Landau levels with both Rashba and Dresselhaus coupling

An electron in the continuum plane has H = ½π² + (σ_xπ_y − σ_yπ_x) + 0.3(σ_xπ_x − σ_yπ_y) − 0.1σ_z, with π = p + ½(−y, x) for a field B = 1, Pauli matrices σ and ħ = m = e = 1. With n the Landau index, the parity (−1)ⁿσ_z is conserved. Enclose E, the lowest Landau level of parity −1.

Bounds, including intermediate ones, are rounded outwards (lower ones down, upper ones up). Relative gaps and percentages come from the printed numbers.

The state (n, σ_z) has energy (n + ½) − 0.1σ_z. The Rashba term joins (n, ↑) to (n + 1, ↓), with the squared element 2·1·1²(n + 1) = 2(n + 1). The Dresselhaus term joins (n, ↓) to (n + 1, ↑), with 0.18(n + 1). The sector is a chain with energies aᵢ and bonds bᵢ from i to i + 1:
i | n, spin | aᵢ | bᵢ²
0 | 0, ↓ | 0.6 | 0.18
1 | 1, ↑ | 1.4 | 4
2 | 2, ↓ | 2.6 | 0.54
3 | 3, ↑ | 3.4 | 8
4 | 4, ↓ | 4.6 | 0.9
5 | 5, ↑ | 5.4 | 12
6 | 6, ↓ | 6.6 | 1.26
7 | 7, ↑ | 7.4 | 16
8 | 8, ↓ | 8.6 | 1.62
9 | 9, ↑ | 9.4 | 20

Completing the square on the lowering operator leaves 0.5 − 0.1 − 2 = −1.6 for ↑ and 0.5 + 0.1 − 0.18 = 0.42 for ↓, so H ≥ −1.6.

Cutting the chain gives upper bounds. For lower bounds, Cauchy–Schwarz trades each bond b of the tail for shifts −w and −b²/w of its two sites. If the tail then stays above ε, there are at most as many levels below ε as negative pivots dᵢ = aᵢ − ε − bᵢ²/dᵢ₊₁.

Keep 4 sites, with w alternating between 2 and 0.25 from b₃ on. Site 4 becomes 4.6 − 0.25 − 8/2 ≥ 0.350, and site 5 becomes 5.4 − 2 − 0.9/0.25 ≥ −0.200. Every two sites these rise by 0 and 0.56. At ε = −0.326:
  d₃ = 3.726 − 2 ≈ 1.726
  d₂ = 2.926 − 0.54/1.726 ≈ 2.61314
  d₁ = 1.726 − 4/2.61314 ≈ 0.19527
  d₀ = 0.926 − 0.18/0.19527 ≈ 0.0042
With no negative pivots, E ≥ −0.326. The plain cut at ε = −0.273 has
  d₃ = 3.673
  d₂ = 2.873 − 0.54/3.673 ≈ 2.72598
  d₁ = 1.673 − 4/2.72598 ≈ 0.20564
  d₀ = 0.873 − 0.18/0.20564 ≈ −0.0023
With one negative pivot, E ≤ −0.273.

Keep 8 sites, with w alternating between 2 and 0.22 from b₇ on. Site 8 becomes 8.6 − 0.22 − 16/2 ≥ 0.380000, and site 9 becomes 9.4 − 2 − 1.62/0.22 ≥ 0.036363. Every two sites these rise by 0 and 0.36. At ε = −0.311530:
  d₇ = 7.71153 − 2 ≈ 5.71153
  d₆ = 6.91153 − 1.26/5.71153 ≈ 6.69092361
  d₅ = 5.71153 − 12/6.69092361 ≈ 3.91805563
  d₄ = 4.91153 − 0.9/3.91805563 ≈ 4.68182423
  d₃ = 3.71153 − 8/4.68182423 ≈ 2.00279434
  d₂ = 2.91153 − 0.54/2.00279434 ≈ 2.64190671
  d₁ = 1.71153 − 4/2.64190671 ≈ 0.197471996
  d₀ = 0.91153 − 0.18/0.197471996 ≈ 0.0000083
With no negative pivots, E ≥ −0.311530. The plain cut at ε = −0.311515 has
  d₇ = 7.711515
  d₆ = 6.911515 − 1.26/7.7115 ≈ 6.748123
  d₅ = 5.711515 − 12/6.748123 ≈ 3.933243
  d₄ = 4.911515 − 0.9/3.933243 ≈ 4.6826962
  d₃ = 3.711515 − 8/4.6826962 ≈ 2.0030975
  d₂ = 2.911515 − 0.54/2.0030975 ≈ 2.64193252
  d₁ = 1.711515 − 4/2.64193252 ≈ 0.19747179
  d₀ = 0.911515 − 0.18/0.19747179 ≈ −0.0000076
With one negative pivot, E ≤ −0.311515.

In exact arithmetic, with gaps relative to the cyclotron energy 1:
sites | first w | lower | upper | relative gap | seconds
1 | 1.4 | −0.9 | 0.7 | 1.6 | 0.02
2 | 2 | −0.8 | 0.5 | 1.3 | 0.03
3 | 0.32 | −0.328 | −0.230 | 0.098 | 0.03
4 | 2 | −0.326 | −0.273 | 0.053 | 0.03
5 | 0.25 | −0.3119 | −0.3083 | 0.0036 | 0.04
6 | 2 | −0.3118 | −0.3104 | 0.0014 | 0.04
8 | 2 | −0.311530 | −0.311515 | 1.5e-5 | 0.04
10 | 2 | −0.311527637 | −0.311527558 | 7.9e-8 | 0.04

The eigenstate's weights on sites 0 to 7 are about 0.11419, 0.52711, 0.30208, 0.04067, 0.01484, 8.7e-4, 2.3e-4 and 8.5e-6 (uncertified). They give ⟨σ_z⟩ ≈ 0.137. Second-order perturbation theory from site 0 gives 0.6 − 0.18/0.8 ≈ 0.375, which is above the best upper bound by 69% of 1.

The first three levels of each parity:
parity | level | lower | upper
+1 | 1 | −0.61281 | −0.61280
+1 | 2 | 0.34454 | 0.34455
+1 | 3 | 1.62613 | 1.62614
−1 | 1 | −0.31153 | −0.31152
−1 | 2 | 0.65089 | 0.65090
−1 | 3 | 1.02112 | 1.02113
The ground level has parity +1, and the first gap lies between 0.30127 and 0.30129, against 0.2 without spin–orbit coupling.